Weighted clusters for the spin-1/2 Heisenberg model on a partly bond-decorated Union Jack lattice, J = (1, 1)

Spins 1/2 sit on the infinite Union Jack lattice with an extra site on each bond of one kind. Its 2D cell has four sites (A, B, C1, C2), and C1(0,1) is C1 shifted by (0,1) cells. Each cell's eight bonds form two symmetry classes:
class 1, J₁ = 1: A–C1, A–C1(0,1), A–C2, A–C2(−1,0) (making a connected net)
class 2, J₂ = 1: A–B, A–B(−1,0), A–B(0,−1), A–B(−1,−1) (original bonds, making a connected net)
H = Σ J Sᵢ·Sⱼ counts each bond once, with ħ = 1. Bound the ground-state energy per site, e.

Bounds are rounded outwards (lower ones down, upper ones up), and a tiny safety margin can shift even round values. Gaps and percentages come from the printed numbers.

Let c₁, c₂ be the means of ⟨S·S⟩ over each class. Then e = c₁ + c₂. Adding angular momenta shows 4c₁ + 4c₂ ≥ −5/2 on an eight-arm star. Multiplying by 0.25 gives e ≥ −0.6250.

Any state bounds e from above. These repeat a unit along the given cell vectors, perhaps with commuting or disjoint gates on top, so that interval arithmetic can evaluate them on the infinite lattice.
optimized unit | repeated by | e ≤
four unentangled spins | (1,0) (0,1) | −0.5 + 10⁻⁶
four spins with 8 commuting gates exp(−iθSᶻSᶻ), one a bond, in local axes | (1,0) (0,1) | −0.6001
one 16-site cluster | (2,0) (1,−2) | −0.5756
one 16-site cluster joined by three 4-site gates | (2,0) (1,−2) | −0.6027

For Anderson's cluster bound, spread one cell's total couplings, 4 for c₁ and 4 for c₂, over the matching terms in a cluster, to make an operator W. Averaged over its symmetry copies, ⟨W⟩ = 4e in the ground state, so e ≥ λ/4 for its lowest eigenvalue λ. The weights can be tuned, and other terms added with weights that cancel over equivalent places, since neither changes that average. These are six of 49 clusters tried with tuned weights, each the best trade-off of bound and simplicity in its size range, except V, picked as a weaker contrast:
I, A with five of its eight neighbours: A, C1, C2, C2(−1,0), B(0,−1), B(−1,−1)
II, a class-2 bond with six of its ten neighbours: A, B, C2, C1(0,1), B(−1,0), B(0,−1), C1, C2(−1,0)
III, A with its eight neighbours and two further sites: A, C1, C1(0,1), C2, C2(−1,0), B(0,−1), B(−1,−1), B, B(−1,0), A(1,0), A(−1,0)
IV, A with its eight neighbours and four further sites: A, C1, C2, C1(0,1), C2(−1,0), B, B(−1,0), B(0,−1), B(−1,−1), A(1,0), A(−1,0), A(0,1), A(0,−1)
V, B with its four neighbours and eight further sites: B, A, A(1,0), A(0,1), A(1,1), C2, C1(0,1), C2(0,1), C1(1,1), B(1,0), B(−1,0), B(0,1), B(0,−1)
VI, a class-2 bond with its ten neighbours and two further sites: A, B, A(1,1), B(−1,−1), C2, C1(0,1), A(1,0), A(0,1), B(−1,0), B(0,−1), C1, C2(−1,0), C2(0,1), C1(1,1)

The table has certified lower bounds on e, with the number of free weights in brackets. The gap is from a row's best bound to the best trial state's energy, relative to that energy's magnitude, 0.6027.
cluster | sites | bonds by class | equal weights | tuned weights | added pair terms | added four-site terms | gap | seconds
I | 6 | 3+2 | −0.7101 | −0.7101 (1) | −0.7101 (2) | −0.7101 (3) | 18% | <0.1
II | 8 | 4+3 | −0.6463 | −0.6463 (2) | −0.6463 (8) | −0.6463 (62) | 7.2% | 0.3
III | 11 | 6+8 | −0.6973 | −0.6251 (3) | −0.6251 (7) | −0.6251 (59) | 3.7% | 0.4
IV | 13 | 8+12 | −0.7229 | −0.6251 (2) | none free | −0.6251 (5) | 3.7% | 0.6
V | 13 | 8+12 | −0.6908 | −0.6902 (1) | −0.6872 (2) | −0.6871 (5) | 14% | 0.8
VI | 14 | 10+9 | −0.6836 | −0.6249 (9) | −0.6183 (31) | not run | 2.6% | 4
On VI, tuned weights close 73% of the gap from −0.6836 and added pair terms 8.2%. The 11 sites of III beat the 13 of V by 0.062.

Number the sites of III from 1 to 11. Each row's terms share its weight evenly.
for | terms | equal weight | mean in a ground state of that W | tuned weight
c₁ | 1–2, 1–3 | 4/3 | −0.331 | 2
c₁ | 1–4, 1–5 | 4/3 | −0.296 | 2
c₁ | 4–10, 5–11 | 4/3 | −0.464 | 0
c₂ | 1–6, 1–7, 1–8, 1–9 | 2 | −0.283 | 4
c₂ | 6–10, 7–11, 8–10, 9–11 | 2 | −0.384 | 0
Equal weights let c₁ be −0.464 on 4–10 but −0.296 on the equivalent 1–4. Tuning gives these two terms the weights 0 and 1.0, and both means become −0.312 in a mixture of the tuned W's lowest states. For total Sᶻ = 5/2, 7/2, 9/2, 11/2, W's lowest levels are −2.5000, −2.5000, −2.5000, 2.0000, and no other sector goes below the least of them. With these rounded weights, interval Cholesky factorization proves W ≥ −2.5001, so e ≥ −0.6251.

The best lower bound is the table's entry for VI with added pair terms, whose certificate isn't printed. So −0.6183 ≤ e ≤ −0.6027, which is 0.1027 to 0.1183 below the unentangled state's −0.5. Quantum Monte Carlo on 1024 sites at temperature 1/40 gives an uncertified −0.6083 ± 0.0001, 64% of the way from the lower bound to the upper.
uncertified mean | optimum of cluster VI | best trial state | difference × coefficient in e
c₁ | −0.3142 | −0.3185 | −0.0043
c₂ | −0.3040 | −0.2843 | 0.0197
The last column adds up to 0.0154, which differs from cluster VI's gap of 0.0156 owing to rounding.

Retuning cluster III, without added terms, at other values of J₂ gives these bounds, beside its uncertified means:
J₂ | e ≥ | c₁ | c₂
0.25 | −0.4187 | −0.36 | −0.22
0.5 | −0.4792 | −0.35 | −0.26
0.75 | −0.5492 | −0.33 | −0.29
1.25 | −0.7049 | −0.30 | −0.33
1.5 | −0.7875 | −0.29 | −0.33
2 | −0.9582 | −0.26 | −0.35
Used as a trial state at another J₂, the original ground state has energy e + (c₂)(J₂ − 1), which can't be below that row's bound. Since e ≤ −0.6027, J₂ = 2 gives c₂ ≥ (−0.9582 + 0.6027)/1 ≥ −0.356 and J₂ = 0.5 gives c₂ ≤ (−0.4792 + 0.6027)/(−0.5) ≤ −0.247.